Bounds on the spin states of a linear bridge between formally e_g¹ and e_g³ ions

The cluster has five orbitals and six electrons, with model parameters in eV:
- ion A: orbitals z² and x²−y² at ε = 0; U = 6, J = 1
- ligand L: orbital z at ε = 0; no interaction
- ion B: orbitals z² and x²−y² at ε = −10.5, with z² raised by 0.3; U = 6, J = 1
Each atom has Σ εᵢnᵢ + U Σ nᵢ↑nᵢ↓, plus Kanamori's (U − 5J/2)nᵢnⱼ − 2J Sᵢ·Sⱼ + J(c†ᵢ↑c†ᵢ↓cⱼ↓cⱼ↑ + h.c.) for each pair of its orbitals. The hopping −t Σσ (c†ᵢσ cⱼσ + h.c.) has t = 1 for A(z²)–L(z) and B(z²)–L(z).

E(S) is this finite model's lowest energy with total spin S, measured from −18.2 eV, the rounded minimum without hopping. Which spin is lowest, and how much of the Hilbert space does a proof need?

Bounds are rounded outwards (lower ones down, upper ones up, after a tiny safety margin that can shift even round values). Unless stated otherwise, differences and percentages come from the printed numbers.

Write n(s) for an atom with n electrons and spin s. The atomic multiplets used below are
- A: 1(1/2) at 0; 2(1) at 3; 2(0) at 5; 3(1/2) at 13
- L: 0 for any filling
- B: 1(1/2) at −10.2; 2(0) at −15.744 and −13.656; 3(1/2) at −18.2; 4(0) at −15.4

Sort the states of spin S into classes by the multiplet on each atom. If a state's parts have lengths xₖ, then ⟨H⟩ ≥ Σ fₖxₖ² − 2Σ τₖₗxₖxₗ, where fₖ is class k's atomic energy and τₖₗ, for l < k, is the norm of the hopping between two classes. So this comparison matrix's lowest eigenvalue bounds E(S) from below. H also conserves the parity of the electron count in each of {A(z²), L(z), B(z²)}, A(x²−y²) and B(x²−y²), so each parity sector can have its own matrix, and E(S) is at least the least of their bounds. Numerically a lowest state lies in (odd, odd, even) for S = 0 and 1. There the matrix has 11 classes for S = 0 and 11 classes for S = 1.

class | A L B | f | τ to earlier rows, S = 0 | τ to earlier rows, S = 1 | x² at the bound, S = 1 | true weight
1 | 1(1/2) 2(0) 3(1/2) | 0 | – | – | 0.769 | 0.796
2 | 1(1/2) 1(1/2) 4(0) | 2.8 | 1.00 to 1 | 1.00 to 1 | 0.072 | 0.073
3 | 2(1) 1(1/2) 3(1/2) | 3 | 1.22 to 1 | 1.22 to 1 | 0.127 | 0.107
4 | 2(0) 1(1/2) 3(1/2) | 5 | 0.707 to 1 | 0.707 to 1 | 0.012 | 0.012
5 | 2(1) 2(0) 2(0) | 5.456 | no such state | 1.13 to 3 | 0.004 | 0.002
6 | 2(1) 0(0) 4(0) | 5.8 | no such state | 1.00 to 2, 1.41 to 3 | 0.013 | 0.008
7 | 2(0) 2(0) 2(0) | 7.456 | 1.13 to 4 | no such state | – | –
8 | 2(1) 2(0) 2(0) | 7.544 | no such state | 0.844 to 3 | 0.001 | 0.0005
9 | 2(0) 0(0) 4(0) | 7.8 | 1.00 to 2, 1.41 to 4 | no such state | – | –
10 | 2(0) 2(0) 2(0) | 9.544 | 0.844 to 4 | no such state | – | –
11 | 3(1/2) 0(0) 3(1/2) | 13 | 1.22 to 3, 0.707 to 4 | 1.22 to 3, 0.707 to 4 | 0.002 | 0.001
12 | 3(1/2) 1(1/2) 2(0) | 15.456 | 1.00 to 7, 0.802 to 11 | 1.00 to 5, 0.802 to 11 | 0.00003 | 0.00002
13 | 3(1/2) 1(1/2) 2(0) | 17.544 | 1.00 to 10, 0.597 to 11 | 1.00 to 8, 0.597 to 11 | 0.00001 | <10⁻⁵
14 | 3(1/2) 2(0) 1(1/2) | 21 | 0.597 to 12, 0.802 to 13 | 0.597 to 12, 0.802 to 13 | <10⁻⁵ | <10⁻⁵

With their entries unrounded, the matrices' lowest eigenvalues are at least −0.806 and −0.893. Next, keep all states below a cut in f. Alone they give an upper bound. Keeping their coupling to the rest, whose own block is replaced by floors from its comparison matrix, gives a lower bound. For S = 1 the cuts keep 4, 6, 20, 24 and 36 of 45 states. The last row is a verified diagonalization, and the others took 0.2 s in all.

method | E(0) | E(1)
classes by charge alone | ≥ −1.024 | ≥ −0.983
classes by multiplet | ≥ −0.923 | ≥ −0.946
classes by multiplet and parity | ≥ −0.806 | ≥ −0.893
cut at 1 eV | [−0.806, 0.001] | [−0.893, 0.001]
cut at 3 eV | [−0.806, −0.390] | [−0.893, −0.320]
cut at 6 eV | [−0.806, −0.765] | [−0.853, −0.816]
cut at 10 eV | [−0.806, −0.790] | [−0.838, −0.819]
cut at 16 eV | [−0.806, −0.805] | [−0.837, −0.836]
all states | [−0.8058, −0.8057] | [−0.8362, −0.8361]

For S = 1 the multiplet bound in the sector shown misses the last row's upper end by 0.0569 eV, or 6.8% of |E(1)|, which measures the gain from hopping. Making the true state's couplings between classes all negative accounts for <0.1% of the unrounded slack; that part is interference around loops of classes. The ground state is a triplet, as the same diagonalization puts the spins not shown at or above 2.35 eV, and the singlet is 30.3 to 30.5 meV higher. Given its upper bound, the rows down to classes by multiplet and parity already exclude the other spin shown.

With every hopping scaled, the bound by multiplet and parity and a numerical eigenvector give these brackets.

factor | E(0) | E(1) | width/|E(1)|
0.25 | [−0.05896, −0.05895] | [−0.05956, −0.05916] | 0.68%
0.5 | [−0.22673, −0.22672] | [−0.2351, −0.2296] | 2.4%
1.5 | [−1.59409, −1.59407] | [−1.856, −1.689] | 9.9%
2 | [−2.51489, −2.51484] | [−3.008, −2.700] | 11%